Density-matrix conditions for 4-aminobenzaldehyde in the Hubbard model

The molecule is C₇H₇NO, with the SMILES Nc1ccc(C=O)cc1. Its nine heavy atoms, numbered in that order, have one π orbital each, and the nine bonds are 1–2–…–7, 8–9, 2–9 and 5–8. The Hamiltonian is H = −t Σ hᵢⱼ + Σ εᵢnᵢ + U Σ nᵢ↑nᵢ↓, where hᵢⱼ = Σσ (c†ᵢσ cⱼσ + h.c.) hops along a bond. Here t = 1 and U = 3, so energies are in units of t. The site energy εᵢ is −3 on nitrogen 1, −1 on oxygen 7, and 0 elsewhere.

We bound E₀, the lowest energy of this finite lattice model with 10 π electrons and any spin, by minimizing ⟨H⟩ under conditions that every two-electron density matrix obeys. The dual solutions are verified in interval arithmetic.

Bounds are rounded outwards (lower ones down, upper ones up). Gaps, gains and their percentages come from the printed numbers.

The Hückel levels are −3.370, −2.139, −1.588, −1, −0.883, 0.425, 1, 1.409 and 2.145, so 10 free electrons close a shell below a gap of 1.308. The best determinant found, which breaks spin symmetry with |n↑ − n↓| up to 0.70, gives E₀ ≤ −9.153 and a Lanczos vector of spin 0 over 15,876 determinants gives E₀ ≤ −10.153, a correlation energy of 1.000.

Averaged over spin rotations and the symmetry (3↔9, 4↔8), the one- and two-electron density matrices have 990 distinct entries, which fix ⟨H⟩ and are tied by ⟨Σnᵢ⟩ = 10 and ⟨c†c(Σnᵢ − 10)⟩ = 0. Condition D asks for ⟨A†A⟩ ≥ 0 for every combination A of products cc, which gives blocks of 45 singlet and 36 triplet pairs. Alone, it lets all 45 electron pairs take the ground state of two electrons with the one-body terms divided by 9. That energy is at least −0.6146 for a singlet and −0.6121 for a triplet, so E₀ ≥ 45×(−0.6146) = −27.6570. This puts 6.41 electrons in one orbital.

Q does the same for c†c†, and G for c†c less a constant, with 81 charge and 81 spin operators. T1 and T2 ask for ⟨A†A + AA†⟩ ≥ 0 with A made of ccc or of c†cc, in which three-electron terms cancel. Here their terms lie on at most two atoms or on one of the 11 connected triples. Symmetry splits the blocks further.

conditions | largest block | seconds | E₀ ≥ | gap/correlation energy
DQ | 31 | 0.9 | −11.749 | 160%
DG | 53 | 2.6 | −10.449 | 30%
DQG | 53 | 2.9 | −10.341 | 19%
DQG + T1 | 58 | 3.6 | −10.276 | 12%
DQG + T2 terms within a bond | 53 | 3.1 | −10.341 | 19%
DQG + T2 terms on any two atoms | 145 | 5.1 | −10.269 | 12%
DQG + T1 + T2 | 181 | 9.7 | −10.213 | 6.0%

The optima found violate the missing conditions by these lowest eigenvalues, for A with a unit vector of coefficients over distinct products of spin orbitals.

optimum | Q (singlet, triplet) | G (charge, spin) | T1 (spin ½, 3/2) | T2 (spin ½, 3/2)
D | −4.0, −4.0 | −19, −26 | −3.8, −2.0 | −18, −18
DQ | imposed | −0.45, −0.45 | −0.11, −0.054 | −0.46, −0.36
DG | −0.071, −0.014 | imposed | −0.042, ≥ 0 | −0.055, −0.016
DQG | imposed | imposed | −0.0099, −0.0012 | −0.017, −0.016
DQG + T1 | imposed | imposed | imposed | −0.015, −0.017

A most violated T2 operator at the DQG optimum has 26%, 69% and 5% of its weight on one, two and three atoms. Of the 0.128 that T1 and T2 gain together, T1 alone brings 51% and T2 within bonds 0%. Taking one block out of DQG lowers its unrounded bound by 0.228 for G's spin block, 0.126 for G's charge block, 0.079 for Q's singlets, 0.036 for D's singlets and 0.002 for Q's triplets, and by under 0.001 for D's triplets. Some of the uncertified optimal moments compare with the symmetry-averaged trial state's as follows.

moment | DQ | DQG | all five | trial state
⟨n₁⟩ | 1.889 | 1.895 | 1.891 | 1.895
⟨n₂⟩ | 0.992 | 0.980 | 0.981 | 0.981
⟨n₃⟩ | 1.020 | 1.020 | 1.025 | 1.026
⟨n₄⟩ | 1.001 | 0.999 | 0.999 | 0.999
⟨n₅⟩ | 1.016 | 1.014 | 1.013 | 1.014
⟨n₁↑n₁↓⟩ | 0.889 | 0.895 | 0.891 | 0.896
⟨n₂↑n₂↓⟩ | 0.082 | 0.140 | 0.148 | 0.153
⟨n₃↑n₃↓⟩ | 0.090 | 0.146 | 0.156 | 0.161
⟨n₄↑n₄↓⟩ | 0.082 | 0.130 | 0.140 | 0.146
⟨n₅↑n₅↓⟩ | 0.089 | 0.150 | 0.164 | 0.171
⟨h₁₂⟩ | 0.630 | 0.628 | 0.638 | 0.632
⟨h₂₃⟩ | 1.098 | 1.102 | 1.106 | 1.114
⟨h₃₄⟩ | 1.231 | 1.188 | 1.201 | 1.210
⟨h₄₅⟩ | 1.081 | 1.057 | 1.079 | 1.091
⟨h₅₆⟩ | 0.684 | 0.799 | 0.766 | 0.733
⟨S₁·S₂⟩ | −0.076 | −0.037 | −0.041 | −0.039
⟨S₂·S₃⟩ | −0.488 | −0.261 | −0.248 | −0.242
⟨S₃·S₄⟩ | −0.590 | −0.304 | −0.299 | −0.296
⟨S₄·S₅⟩ | −0.472 | −0.240 | −0.239 | −0.234
natural occupation 4 | 1.888 | 1.837 | 1.843 | 1.853
natural occupation 5 | 1.888 | 1.802 | 1.812 | 1.826
natural occupation 6 | 0.117 | 0.209 | 0.200 | 0.181
natural occupation 7 | 0.112 | 0.161 | 0.157 | 0.149

As the electron number N varies, the first three rungs give these lower bounds.

N | best determinant | trial spin | E₀ ≤ | DQ | DG | DQG | last gap/correlation energy
8 | −10.500 | 0 | −11.415 | −12.880 | −11.845 | −11.652 | 26%
9 | −10.065 | 1/2 | −10.970 | −12.561 | −11.433 | −11.236 | 29%
10 | −9.153 | 0 | −10.153 | −11.749 | −10.449 | −10.341 | 19%
11 | −7.181 | 1/2 | −7.962 | −9.308 | −8.604 | −8.208 | 31%
12 | −4.594 | 0 | −5.406 | −6.456 | −6.163 | −5.617 | 26%